Consistent marginals for the spin-(½, 1, 1) Heisenberg distorted diamond chain

Each cell n ∈ ℤ has spins aₙ, bₙ and cₙ of lengths ½, 1 and 1 (ħ = 1), and

H = Σₙ [aₙ·bₙ + cₙ·aₙ₊₁ − 1.5 bₙ·cₙ + 0.5 (aₙ·cₙ + bₙ·aₙ₊₁)].

Bound the ground-state energy per cell, e, by requiring a cluster's density matrix to look translation invariant.

Gaps and percentages come from the printed, rounded numbers, unless stated otherwise.

On the consecutive sites b₁, c₁, a₂, b₂, c₂, a₃, b₃ (written b₁…b₃), sharing each term equally among its copies gives

K = (1/2) (a₂·b₂ + a₃·b₃ + c₁·a₂ + c₂·a₃ + a₂·c₂) − (3/4) (b₁·c₁ + b₂·c₂) + (1/4) (b₁·a₂ + b₂·a₃),

whose translates add up to H. The lowest sectors of K begin at −3.137 for total spin 2 (55 multiplets), −3.298 for 3 (39) and −3.4358 for 4 (19). So e ≥ −3.4358 (bounds are verified and rounded outwards). Averaged over translations, the true state has the same reduced density matrix (marginal) on b₁…b₂ and b₂…b₃, and minimizing ⟨K⟩ under that condition raises the bound to −3.3900. To see what matters, each row below requires one more operator to have the same mean on all its copies in the cluster. Each was picked for its gain and simplicity, from up to 13 tried at that step.

operator | copies' means in the previous optimal density matrix | e ≥ | part of the full gain so far | lost if only this row is dropped (from unrounded values)
{aₙ₊₁·cₙ, cₙ·bₙ₊₁} (anticommutator) | −1.27, −1.38 | −3.4247 | 24% | 15%
bₙ·aₙ₊₁ | −0.524, −0.593 | −3.4217 | 31% | 65%
{cₙ·bₙ, bₙ·bₙ₊₁} (anticommutator) | 1.96, 1.80 | −3.3999 | 78% | 57%
{cₙ·bₙ₊₁, bₙ₊₁·aₙ₊₁} (anticommutator) | −1.25, −1.38 | −3.3929 | 94% | 12%
aₙ·bₙ | −0.646, −0.695 | −3.3909 | 98% | 4%

The multipliers of these conditions add terms that cancel between translates. Rounded, they give the certificate

K′ = 0.58 a₂·b₂ + 0.42 a₃·b₃ + 0.5 c₁·a₂ + 0.5 c₂·a₃ − 0.75 b₁·c₁ − 0.75 b₂·c₂ + 0.5 a₂·c₂ + 0.6 b₁·a₂ − 0.1 b₂·a₃ + 0.2 {a₂·c₁, c₁·b₂} − 0.2 {a₃·c₂, c₂·b₃} + 0.28 {c₁·b₁, b₁·b₂} − 0.28 {c₂·b₂, b₂·b₃} + 0.2 {c₁·b₂, b₂·a₂} − 0.2 {c₂·b₃, b₃·a₃}.

The lowest sectors of K′ begin at −3.380 for total spin 3, −3.391103 for 4 and −3.357 for 5. So e ≥ −3.3912. The last row's −3.3909 uses the multipliers before rounding, and the full −3.3900 uses all the conditions, in separate certificates.

Matrix-product states of bond dimension χ give e ≤ −3.315 (χ = 2), −3.3813 (χ = 4) and −3.3814 (χ = 8 to 32). The best product state found has −3.0000, so the correlation energy is about 0.3814. The table's three lower bounds impose no condition, equal means for the terms of H, and equal marginals. The gap from the third to −3.3814 is given relative to the correlation energy.

best cluster tried of each length | states | no condition | terms of H | marginals | gap | time
a₁…a₂ | 36 | −3.790 | −3.790 | −3.790 | 107% | 0.3 s
b₁…c₂ | 162 | −3.407 | −3.407 | −3.407 | 6.7% | 0.1 s
a₁…c₂ | 324 | −3.518 | −3.399 | −3.399 | 4.6% | 0.1 s
b₁…b₃ | 972 | −3.4358 | −3.398 | −3.3900 | 2.3% | 0.3 s
a₁…b₃ | 1944 | −3.490 | −3.398 | −3.3857 | 1.1% | 0.6 s
a₁…c₃ | 5832 | −3.463 | −3.3896 | −3.3832 | 0.47% | 3 s

Hence −3.3832 ≤ e ≤ −3.3814. The lower bound comes from the marginals on a₁…c₃, by a separate certificate that is not printed. On a₁…c₃, operators outside H close 78% of the gap left at −3.3896.

uncertified mean | optimum on 7 spins | on 9 | trial state
aₙ·bₙ | −0.663 | −0.665 | −0.665
cₙ·aₙ₊₁ | −0.669 | −0.665 | −0.665
bₙ·cₙ | 0.993 | 0.992 | 0.992
aₙ·cₙ | −0.565 | −0.564 | −0.563
bₙ·aₙ₊₁ | −0.573 | −0.564 | −0.563
{aₙ₊₁·cₙ, cₙ·bₙ₊₁} | −1.322 | −1.313 | −1.310
{cₙ·bₙ, bₙ·bₙ₊₁} | 1.946 | 1.923 | 1.912
{cₙ·bₙ₊₁, bₙ₊₁·aₙ₊₁} | −1.323 | −1.313 | −1.310

With coefficient g on O = aₙ·cₙ + bₙ·aₙ₊₁, equal marginals within a₁…b₃ and freshly optimized trial states with χ ≤ 16 give:

g | e ≥ | e ≤ | product state | gap | ⟨O⟩ at the optimum | in the trial state
0.25 | −3.1121 | −3.1096 | −2.7500 | 0.70% | −1.052 | −1.046
0.5 | −3.3857 | −3.3814 | −3.0000 | 1.1% | −1.133 | −1.125
0.75 | −3.6770 | −3.6709 | −3.2500 | 1.4% | −1.195 | −1.188
1 | −3.9821 | −3.9742 | −3.5000 | 1.7% | −1.244 | −1.237
1.5 | −4.623 | −4.611 | −4.000 | 2.0% | −1.313 | −1.308